LiH³⁺ in a hard spheroid

Let r₁ and r₂ be the distances from z = −1 and z = 1 on the axis. An electron is kept to r₁ + r₂ < 4, with ψ = 0 on the boundary and H = −½∇² − 1/r₁ − 3/r₂, in atomic units. Enclose E, the lowest level with L_z = 1, in the 3D continuum.

Bounds are rounded outwards (lower ones down, upper ones up), as are the least and greatest ratios before they are added. Gaps come from the printed numbers.

Removing the wall and merging the charges gives E ≥ −2.

With ξ, η = (r₁ ± r₂)/2 and ψ = (x + iy) f(ξ)g(η), 2r₁r₂(H − ε)ψ/ψ = α(ξ) + β(η), where
  αf = (1 − ξ²)f″ − 4ξf′ − (2εξ² + 8ξ)f,
  βg = (η² − 1)g″ + 4ηg′ + (2εη² − 4η)g.
For positive f and g that vanish at the wall, min α + min β ≥ 0 proves E ≥ ε, and max α + max β ≤ 0 proves E ≤ ε, since (H − ε)ψ/ψ then has one sign (Barta). Put ξ = 1 + t in f and η = 1 − 2t in g, with derivatives in t from now on. When a quotient's numerator and denominator are expanded in t^j(1 − t)^(n − j), it is a weighted mean of the ratios of their coefficients.

At ε = −0.4:
  αf = −(2t + t²)f″ − (4 + 4t)f′ − (7.2 + 6.4t − 0.8t²)f, and a finite α needs f″(1) = −(8/3)f′(1),
  f = (1 − t)(10 − 11t + 5t² − t³) = 10 − 21t + 16t² − 6t³ + t⁴,
  α = (12 − 8.8t + 2.4t² − 5.6t³ + 10.4t⁴ − 0.8t⁵)/(10 − 11t + 5t² − t³),
  with ratios 12/10 ≈ 1.200, 51.2/39 ≈ 1.313, 87.2/61 ≈ 1.430, 68.8/48 ≈ 1.433, 31.2/19 ≈ 1.642, 9.6/3 ≈ 3.200.
  βg = −(t − t²)g″ − (2 − 4t)g′ − (4.8 − 11.2t + 3.2t²)g,
  g = 7 − 13t + 11t² − 5t³ + t⁴,
  β = (−7.6 + 22.8t − 50.8t² + 78.8t³ − 68t⁴ + 27.2t⁵ − 3.2t⁶)/(7 − 13t + 11t² − 5t³ + t⁴),
  with ratios −7.6/7 ≈ −1.086, −22.8/29 ≈ −0.786, −50.8/51 ≈ −0.996, −48.4/49 ≈ −0.988, −22.4/27 ≈ −0.830, −7.2/8 ≈ −0.900, −0.8/1 ≈ −0.800.
Since 1.20 − 1.09 > 0, E ≥ −0.4.

At ε = −0.2:
  αf = −(2t + t²)f″ − (4 + 4t)f′ − (7.6 + 7.2t − 0.4t²)f,
  f = (1 − t)(50 − 54t + 23t² − 4t³) = 50 − 104t + 77t² − 27t³ + 4t⁴,
  α = (36 − 41.6t + 20t² − 44.8t³ + 38t⁴ − 1.6t⁵)/(50 − 54t + 23t² − 4t³),
  with ratios 36/50 ≈ 0.720, 138.4/196 ≈ 0.706, 213.6/307 ≈ 0.696, 125.6/241 ≈ 0.521, 22/95 ≈ 0.232, 6/15 ≈ 0.400.
  βg = −(t − t²)g″ − (2 − 4t)g′ − (4.4 − 9.6t + 1.6t²)g,
  g = 28 − 49t + 38t² − 16t³ + 3t⁴,
  β = (−25.2 + 60.4t − 110.4t² + 165.6t³ − 143.6t⁴ + 54.4t⁵ − 4.8t⁶)/(28 − 49t + 38t² − 16t³ + 3t⁴),
  with ratios −25.2/28 ≈ −0.900, −90.8/119 ≈ −0.763, −186.4/213 ≈ −0.875, −176/206 ≈ −0.854, −83.2/113 ≈ −0.736, −26.8/33 ≈ −0.812, −3.6/4 ≈ −0.900.
Since 0.72 − 0.73 < 0, E ≤ −0.2.

Polynomials fitted to flatten α and β do better, and are checked exactly. Numerical solutions guide the fits and each ε. The ranges are taken at ε ≈ E, and gaps are relative to the free level's binding 9/8 for charge 3. Degree 2 gave no enclosure.
degree | range of α | range of β | lower | upper | relative gap | seconds
3 | 1.3 | 0.20 | −0.89 | −0.01 | 0.78 | 0.2
4 | 0.095 | 0.021 | −0.285 | −0.242 | 0.038 | 0.1
6 | 0.0018 | 1.4e-4 | −0.26050 | −0.25983 | 6.0e-4 | 0.1
8 | 2.9e-5 | 4.6e-7 | −0.2601758 | −0.2601659 | 8.8e-6 | 0.1
11 | 3.6e-8 | 3.2e-11 | −0.260170853 | −0.260170840 | 1.2e-8 | 0.2
α and β approach the separation constants 0.8686 and −0.8686 (uncertified).

Scaling the wall and both foci together:
focus's z | lower | upper
0.7 | 1.7663 | 1.7664
0.9 | 0.1565 | 0.1566
1 | −0.2602 | −0.2601
1.4 | −0.9953 | −0.9952